Ground-state bootstrap of a loop of three Josephson junctions

Superconducting islands 1 and 2 and the ground, 0, are joined by the junctions 1–0, 1–2 and 2–0. A junction of the default area, 1, has capacitance C and Josephson energy 1, in units of e²/2C. A further capacitance C joins 1–2. H = 4nᵀc⁻¹n + V, where c is the capacitance matrix in units of C, nⱼ = −i ∂/∂φⱼ counts Cooper pairs, with no cut-off, and
  V = −cos φ₁ − cos φ₂ − cos(φ₁ − φ₂).
Bound the ground energy E₀ on both sides.

Bounds, including derived ones, are rounded outwards (lower ones down, upper ones up). Gaps and growth factors come from the printed numbers.

Here c = [3, −2; −2, 3], so the charging energy is 2.4n₁² + 3.2n₁n₂ + 2.4n₂². The ground state is invariant under (φ₁, φ₂) → (−φ₁, −φ₂) and (φ₁, φ₂) → (φ₂, φ₁). For an angle θ, write i[H, θ] = 2κm with [θ, m] = i, and V′ = i[m, V]. The stationarity of m sin tθ is the recursion 2κt⟨m cos tθ m⟩ = ⟨V′ sin tθ⟩ − ½κt³⟨cos tθ⟩. For instance, at t = 1:
  θ = φ₁: κ = 2.4, m = (3n₁ + 2n₂)/3, V′ = (3 sin φ₁ + 2 sin φ₂ + sin(φ₁ − φ₂))/3
    ⟨m cos θ m⟩ = (15 − 36⟨cos φ₁⟩ + 5⟨cos φ₂⟩ − 15⟨cos 2φ₁⟩ − 10⟨cos(φ₁ + φ₂)⟩ + 10⟨cos(φ₁ − φ₂)⟩ − 5⟨cos(2φ₁ − φ₂)⟩)/144
  θ = φ₁ − φ₂: κ = 1.6, m = 0.5n₁ − 0.5n₂, V′ = 0.5 sin φ₁ − 0.5 sin φ₂ + sin(φ₁ − φ₂)
    ⟨m cos θ m⟩ = (10 + 5⟨cos φ₁⟩ + 5⟨cos φ₂⟩ − 16⟨cos(φ₁ − φ₂)⟩ − 5⟨cos(2φ₁ − φ₂)⟩ − 5⟨cos(φ₁ − 2φ₂)⟩ − 10⟨cos(2φ₁ − 2φ₂)⟩)/64

For a real periodic F, H is the local energy ε = (H exp F)/exp F plus a positive form in the operators ∂ⱼ − ∂ⱼF. Take
  F = 0.29 cos φ₁ + 0.29 cos φ₂ + 0.44 cos(φ₁ − φ₂)
  ∂₁F = −0.29 sin φ₁ − 0.44 sin(φ₁ − φ₂)
  ∂₂F = −0.29 sin φ₂ + 0.44 sin(φ₁ − φ₂)
  ε = −0.35672 − 0.40608 cos φ₁ − 0.40608 cos φ₂ + 0.10092 cos 2φ₁ + 0.13456 cos(φ₁ + φ₂) − 0.43056 cos(φ₁ − φ₂) + 0.10092 cos 2φ₂ + 0.10208 cos(2φ₁ − φ₂) + 0.10208 cos(φ₁ − 2φ₂) + 0.15488 cos(2φ₁ − 2φ₂)
A sum of squares proves ε ≥ −1.15, so E₀ ≥ −1.15. With more harmonics,
  F = 0.37 cos φ₁ + 0.37 cos φ₂ − 0.03 cos(φ₁ + φ₂) + 0.54 cos(φ₁ − φ₂) − 0.03 cos(2φ₁ − φ₂) − 0.03 cos(φ₁ − 2φ₂) − 0.01 cos(2φ₁ − 2φ₂)
  ε = −0.5708 − 0.19 cos φ₁ − 0.19 cos φ₂ + 0.1554 cos 2φ₁ − 0.0224 cos(φ₁ + φ₂) − 0.26672 cos(φ₁ − φ₂) + 0.1554 cos 2φ₂ + 0.0036 cos 3φ₁ − 0.0444 cos(2φ₁ + φ₂) − 0.00584 cos(2φ₁ − φ₂) − 0.0444 cos(φ₁ + 2φ₂) − 0.00584 cos(φ₁ − 2φ₂) + 0.0036 cos 3φ₂ − 0.03552 cos(3φ₁ − φ₂) + 0.0036 cos(2φ₁ + 2φ₂) + 0.18704 cos(2φ₁ − 2φ₂) − 0.03552 cos(φ₁ − 3φ₂) − 0.0448 cos(3φ₁ − 2φ₂) − 0.0448 cos(2φ₁ − 3φ₂) + 0.00252 cos(4φ₁ − 2φ₂) − 0.01584 cos(3φ₁ − 3φ₂) + 0.00252 cos(2φ₁ − 4φ₂) + 0.00144 cos(4φ₁ − 3φ₂) + 0.00144 cos(3φ₁ − 4φ₂) + 0.00032 cos(4φ₁ − 4φ₂)
Now ε ≥ −1.01, so E₀ ≥ −1.01.

At level L, an operator O combines products of up to L of V's exponentials, and of up to L − 1 with one nⱼ. Every state has ⟨O†O⟩ ≥ 0, and the ground state is stationary and has ⟨O†[H, O]⟩ ≥ 0 too. The least and greatest ⟨H⟩ that they allow bound E₀, by exactly checked semidefinite duals. The gap is from the lower bound to the best trial energy, relative to the energy gained from V, −E₀ ≈ 0.857.

L | operators | lower, from ⟨O†O⟩ alone | lower | upper | gap | seconds
1 | 9 | −1.161 | −1.043 | none | 0.22 | 0.1
2 | 33 | −0.888 | −0.8581 | −0.165 | 0.0019 | 0.2
3 | 75 | −0.8590 | −0.8565036 | −0.555 | 1.4×10⁻⁶ | 1

Trial states give E₀ ≤ −0.567 (a product state) and E₀ ≤ −0.8565024 (all |nⱼ| ≤ 15). The bootstrap's upper bound can't pass about −0.75, the ground energy with n shifted by (0, 0.5), whose commutators are the same. With constraints left out at level 2:

restriction | lower | distance from the best trial energy grows by
no exponential multiplies an nⱼ | −0.905 | ×30
only multiples of one term's angle | −0.8613 | ×3.0
⟨O†[H, O]⟩ ≥ 0 only at level 1, stationarity kept | −0.886 | ×18
no new operator uses φ₁ or φ₂ | −0.978 | ×76
no new operator uses φ₁ − φ₂ | −0.896 | ×25

The constraints bound other means too. The last two columns are uncertified.

mean of | certified at level 2, with ⟨H⟩ ≤ the trial energy | an optimum of ⟨O†O⟩ ≥ 0 at level 1 | product state
cos φ₁ | [0.496, 0.524] | 0.57 | 0.48
cos(φ₁ − φ₂) | [0.577, 0.608] | 0.63 | 0.23
n₁² | [0.258, 0.287] | 0.22 | 0.13
n₁n₂ | [−0.185, −0.160] | −0.13 | 0 within 10⁻⁴

O = −0.2 sin φ₁ + 0.2 sin φ₂ − sin(φ₁ − φ₂) has zero mean, ⟨O[H, O]⟩ ≤ 1.217 and ⟨O²⟩ ≥ 0.56, so E₁ − E₀ ≤ 2.174 (diagonalization gives 1.905). With a flux phase of π/2 on junction 1–2 instead, level 2 and a trial state put E₀ in [−0.68048, −0.67963], higher by at least 0.176. With a flux phase of π on junction 1–2 instead, level 2 and a trial state put E₀ in [−0.45052, −0.45026], higher by at least 0.405. Second-order perturbation theory gives −0.729, which is provably too high. The harmonic approximation min V + ½Σω, with min V ≈ −3 and ω ≈ 2.191, 2.828, gives −0.4905, which is provably too high.